A sum of squares for three coupled anharmonic coordinates

(a) A particle in three dimensions has H = −∇² + V with V = x⁴/2 + 2x²y² + x²z²/4 + 9y²z² + z⁴/4 + y² (ħ²/2m = 1). E₀ is its lowest energy. Enclose E₀ between a sum of squares and a Gaussian.
(b) As in (a), with V = x⁴/2 + 2x²y² + x²z²/4 + 9y²z² + 2z⁴ + y².
(c) As in (a), with V = x⁴/2 + 2x²y² + x²z²/4 + 9y²z² + 9z⁴ + y².

Bounds are rounded outwards (lower ones down, upper ones up). Gaps and percentages come from the rounded numbers as printed.

(a) For any real vector field W, H = ΣAᵢ†Aᵢ + U with Aᵢ = ∂ᵢ + Wᵢ and U = V + div W − |W|². So E₀ ≥ min U.

W = (x, y, z) has div W = 3 and |W|² = x² + y² + z², so
  U = x⁴/2 + 2x²y² + x²z²/4 + 9y²z² + z⁴/4 − x² − z² + 3
    = (1/2)(x² + z²/4 − 1)² + (7/32)(z² − 12/7)² + 2x²y² + 9y²z² + 13/7
and E₀ ≥ 13/7 > 1.85.

W = (x, y, 2z/3) has div W = 8/3 and |W|² = x² + y² + 4z²/9, so
  U = x⁴/2 + 2x²y² + x²z²/4 + 9y²z² + z⁴/4 − x² − 4z²/9 + 8/3
    = (1/2)(x² + z²/4 − 1)² + (7/32)(z² − 4/9)² + 2x²y² + 9y²z² + 172/81
and E₀ ≥ 172/81 > 2.12.

Upper bound. Let ψ² be Gaussian with variances (α, β, δ) and mean 0, so that its kinetic energy is 1/(4α) + 1/(4β) + 1/(4δ). Here ⟨V⟩ = 3α²/2 + 2αβ + αδ/4 + 9βδ + 3δ²/4 + β. With α = 2/5, β = 1/5 and δ = 2/5, E₀ ≤ (5/8 + 5/4 + 5/8) + (6/25 + 4/25 + 1/25 + 18/25 + 3/25 + 1/5) = 199/50 = 3.98.

So 2.12 ≤ E₀ ≤ 3.98, a gap of 49% of the zero-point energy. Numerically (uncertified) E₀ ≈ 3.811. On the same scale the lower bounds 1.85 and 2.12 miss it by 51% and 44%, and the upper by 4.4%.

(b) W = (x, y, z) has div W = 3 and |W|² = x² + y² + z², so
  U = x⁴/2 + 2x²y² + x²z²/4 + 9y²z² + 2z⁴ − x² − z² + 3
    = (1/2)(x² + z²/4 − 1)² + (63/32)(z² − 4/21)² + 2x²y² + 9y²z² + 17/7
and E₀ ≥ 17/7 > 2.42.

Upper bound. Here ⟨V⟩ = 3α²/2 + 2αβ + αδ/4 + 9βδ + 6δ² + β. With α = 2/5, β = 3/10 and δ = 1/5, E₀ ≤ (5/8 + 5/6 + 5/4) + (6/25 + 6/25 + 1/50 + 27/50 + 6/25 + 3/10) = 2573/600 < 4.29.

So 2.42 ≤ E₀ ≤ 4.29, a gap of 45% of the zero-point energy. Numerically (uncertified) E₀ ≈ 4.179. On the same scale the lower bound misses it by 42%, and the upper by 2.7%.

(c) W = (x, y, z) has div W = 3 and |W|² = x² + y² + z², so
  U = x⁴/2 + 2x²y² + x²z²/4 + 9y²z² + 9z⁴ − x² − z² + 3
    = (1/2)(x² + z²/4 − 1)² + (287/32)(z² − 12/287)² + 2x²y² + 9y²z² + 713/287
and E₀ ≥ 713/287 > 2.48.

W = (x, y, 2z) has div W = 4 and |W|² = x² + y² + 4z², so
  U = x⁴/2 + 2x²y² + x²z²/4 + 9y²z² + 9z⁴ − x² − 4z² + 4
    = (1/2)(x² + z²/4 − 1)² + (287/32)(z² − 60/287)² + 2x²y² + 9y²z² + 892/287
and E₀ ≥ 892/287 > 3.10.

Upper bound. Here ⟨V⟩ = 3α²/2 + 2αβ + αδ/4 + 9βδ + 27δ² + β. With α = 1/3, β = 1/4 and δ = 1/6, E₀ ≤ (3/4 + 1 + 3/2) + (1/6 + 1/6 + 1/72 + 3/8 + 3/4 + 1/4) = 179/36 < 4.98.

So 3.10 ≤ E₀ ≤ 4.98, a gap of 39% of the zero-point energy. Numerically (uncertified) E₀ ≈ 4.853. On the same scale the lower bounds 2.48 and 3.10 miss it by 49% and 36%, and the upper by 2.6%.